Ground-state bootstrap of a chain of double wells

On the whole of ℝ³, with ħ = 1, H = ½(p_x² + p_y² + p_z²) + V and
  V = −0.5(x² + y² + z²) + 0.5(x⁴ + y⁴ + z⁴) + 0.25y²z² + 0.1(x − y)⁴.
Bound the ground energy E₀ on both sides.

Bounds, including derived ones, are rounded outwards (lower ones down, upper ones up). Widths, growth factors and percentages come from the printed numbers, and keep two significant digits.

Expanded, V = 0.6x⁴ − 0.4x³y + 0.6x²y² − 0.4xy³ + 0.6y⁴ + 0.25y²z² + 0.5z⁴ − 0.5x² − 0.5y² − 0.5z². The ground state is invariant under z → −z and (x, y) → (−x, −y). The partial derivatives of V are
  V_x = 2.4x³ − 1.2x²y + 1.2xy² − 0.4y³ − x
  V_y = −0.4x³ + 1.2x²y − 1.2xy² + 2.4y³ + 0.5yz² − y
  V_z = 0.5y²z + 2z³ − z
Stationarity, ⟨[H, O]⟩ = 0, gives
  O = xp_x: ⟨p_x²⟩ = 2.4⟨x⁴⟩ − 1.2⟨x³y⟩ + 1.2⟨x²y²⟩ − 0.4⟨xy³⟩ − ⟨x²⟩
  O = yp_y: ⟨p_y²⟩ = −0.4⟨x³y⟩ + 1.2⟨x²y²⟩ − 1.2⟨xy³⟩ + 2.4⟨y⁴⟩ + 0.5⟨y²z²⟩ − ⟨y²⟩
  O = zp_z: ⟨p_z²⟩ = 0.5⟨y²z²⟩ + 2⟨z⁴⟩ − ⟨z²⟩
  O = xp_y − yp_x: −0.4⟨x⁴⟩ − 1.2⟨x³y⟩ + 1.2⟨xy³⟩ + 0.5⟨xyz²⟩ + 0.4⟨y⁴⟩ = 0
So E₀ = ⟨ε⟩, with ε = 1.8x⁴ − 1.2x³y + 1.8x²y² − 1.2xy³ + 1.8y⁴ + 0.75y²z² + 1.5z⁴ − x² − y² − z².

Every state has ⟨O†O⟩ ≥ 0, and the ground state also has ⟨O†[H, O]⟩ ≥ 0, as O cannot lower its energy. For O = ∂_x + W, with a polynomial W, these are ⟨P⟩ ≥ 0 and ⟨N⟩ ≥ 0, where
  P = xV_x + W² − W_x, N = ½V_xx − 2WV_x + 0.5|∇W|², and likewise in the other variables.

From below:
  O = ∂_x + 0.9x − 0.2y: P₁ = 2.4x⁴ − 1.2x³y + 1.2x²y² − 0.4xy³ − 0.19x² − 0.36xy + 0.04y² − 0.9
  O = ∂_y − 0.2x + y: P₂ = −0.4x³y + 1.2x²y² − 1.2xy³ + 2.4y⁴ + 0.5y²z² + 0.04x² − 0.4xy − 1
  O = ∂_z + 0.8z: P₃ = 0.5y²z² + 2z⁴ − 0.36z² − 0.8
  ε − 0.5P₁ − 0.5P₂ − 0.5P₃ = 0.6x⁴ − 0.4x³y + 0.6x²y² − 0.4xy³ + 0.6y⁴ + 0.25y²z² + 0.5z⁴ − 0.925x² + 0.38xy − 1.02y² − 0.82z² + 1.35
This equals 0.5 + vᵀGv, where the positive pivots of G's Gaussian elimination show that it is a sum of squares:
  v = (z², y², xy, x², 1), G = [0.5, 0.125, 0, 0, −0.41; 0.125, 0.6, −0.2, 0.23, −0.51; 0, −0.2, 0.14, −0.2, 0.19; 0, 0.23, −0.2, 0.6, −0.4625; −0.41, −0.51, 0.19, −0.4625, 0.85], pivots ≈ 0.50, 0.57, 0.070, 0.30, 0.034
Hence E₀ ≥ 0.5.

From above:
  O = ∂_x + 2.3x − 0.1y: N₄ = −11.04x⁴ + 6x³y − 5.76x²y² + 2.08xy³ − 0.08y⁴ + 8.2x² − 1.4xy + 0.6y² + 2.15
  O = ∂_y − 0.1x + 2.2y: N₅ = −0.08x⁴ + 2x³y − 5.52x²y² + 5.76xy³ + 0.1xyz² − 10.56y⁴ − 2.2y²z² + 0.6x² − 1.4xy + 8y² + 0.25z² + 1.925
  O = ∂_z + 2.2z: N₆ = −2.2y²z² − 8.8z⁴ + 0.25y² + 7.4z² + 1.92
  −ε − 0.2N₄ − 0.2N₅ − 0.2N₆ = 0.424x⁴ − 0.4x³y + 0.456x²y² − 0.368xy³ − 0.02xyz² + 0.328y⁴ + 0.13y²z² + 0.26z⁴ − 0.76x² + 0.56xy − 0.77y² − 0.53z² − 1.199
This equals −1.98 + vᵀGv:
  v = (z², y², xy, x², 1), G = [0.26, 0.065, −0.01, 0, −0.265; 0.065, 0.328, −0.184, 0.14, −0.385; −0.01, −0.184, 0.176, −0.2, 0.28; 0, 0.14, −0.2, 0.424, −0.38; −0.265, −0.385, 0.28, −0.38, 0.781], pivots ≈ 0.26, 0.31, 0.070, 0.16, 0.028
Hence E₀ ≤ 1.98.

Give weight 1 to x, y and z and weight 2 to each momentum. Both conditions, for all O up to a total weight, and stationarity, for products of two such O, form a semidefinite program in the moments. Its least and greatest ⟨H⟩ bound E₀, and its duals are checked exactly. The width between the bounds is relative to the zero-point energy, E₀ − min V ≈ 1.51.

constraints | free moments | lower | upper | width | seconds
⟨V⟩ with position moments only | 13 | −0.3250 | none | — | 0.03
weight 2, without ⟨O†[H, O]⟩ ≥ 0 | 12 | 0.55 | none | — | 0.04
weight 2 (13 operators) | 12 | 0.55 | 1.91 | 0.90 | 0.07
weight 3 (32 operators) | 32 | 1.1731 | 1.30 | 0.084 | 0.2
weight 4 (71 operators) | 65 | 1.182737 | 1.1855 | 0.0018 | 1
weight 5 (140 operators) | 129 | 1.18280420 | 1.1828116 | 4.9×10⁻⁶ | 10
weight 6 (259 operators) | 225 | 1.18280457 | 1.18280465 | 5.3×10⁻⁸ | 81

Trial states give E₀ ≤ 1.216 (Hartree product) and E₀ ≤ 1.18280459 (24 oscillator states a variable). The bootstrap's upper bound passes the first at weight 4.

With constraints left out at weight 4, each bound's distance from the opposite end of the best interval, [1.18280457, 1.18280459], grows by the factor in brackets:

restriction | lower | upper
no product of two momenta | 1.18224 (×8.4) | 1.1858 (×1.1)
⟨O†O⟩ only without momenta | 0.72 (×6800) | 1.41 (×84)
⟨O†[H, O]⟩ ≥ 0 only to weight 3, stationarity kept | 1.1731 (×140) | 1.30 (×43)
⟨O†O⟩ only to weight 3 | 1.1741 (×130) | 1.230 (×18)

The same constraints bound other means. The further columns are uncertified.

mean of | certified at weight 4 | a loose optimum at weight 2, without ⟨O†[H, O]⟩ ≥ 0 | Hartree product state
x² | [0.3999, 0.4025] | 0.5925 | 0.38
y² | [0.3832, 0.3855] | 0.52 | 0.36
z² | [0.4273, 0.4311] | 0.66 | 0.43
xy | [0.0745, 0.0767] | 0.13 | 0 within 10⁻⁴
y²z² | [0.1580, 0.1615] | 0.34 | 0.16
x²z² | [0.1702, 0.1747] | 0.39 | 0.16
x⁴ | [0.4230, 0.4245] | 0.3671 | 0.38
p_x² | [0.6734, 0.6746] | 0.45 | 0.69

The loose optimum has ⟨x⁴⟩/⟨x²⟩² = 1.05, while the true ratio is in [2.611, 2.655]. O = x + 0.8y − 0.07x³ − 0.02x²y − 0.05xy² has zero mean, ⟨O[H, O]⟩ ≤ 0.7149 and ⟨O²⟩ ≥ 0.6722, so E₁ − E₀ ≤ 1.064 (diagonalization gives 1.051). A Gaussian with variances 0.36, 0.34 and 0.4 gives E₀ ≤ 1.2662, above the best upper bound by 5.5% of the zero-point energy.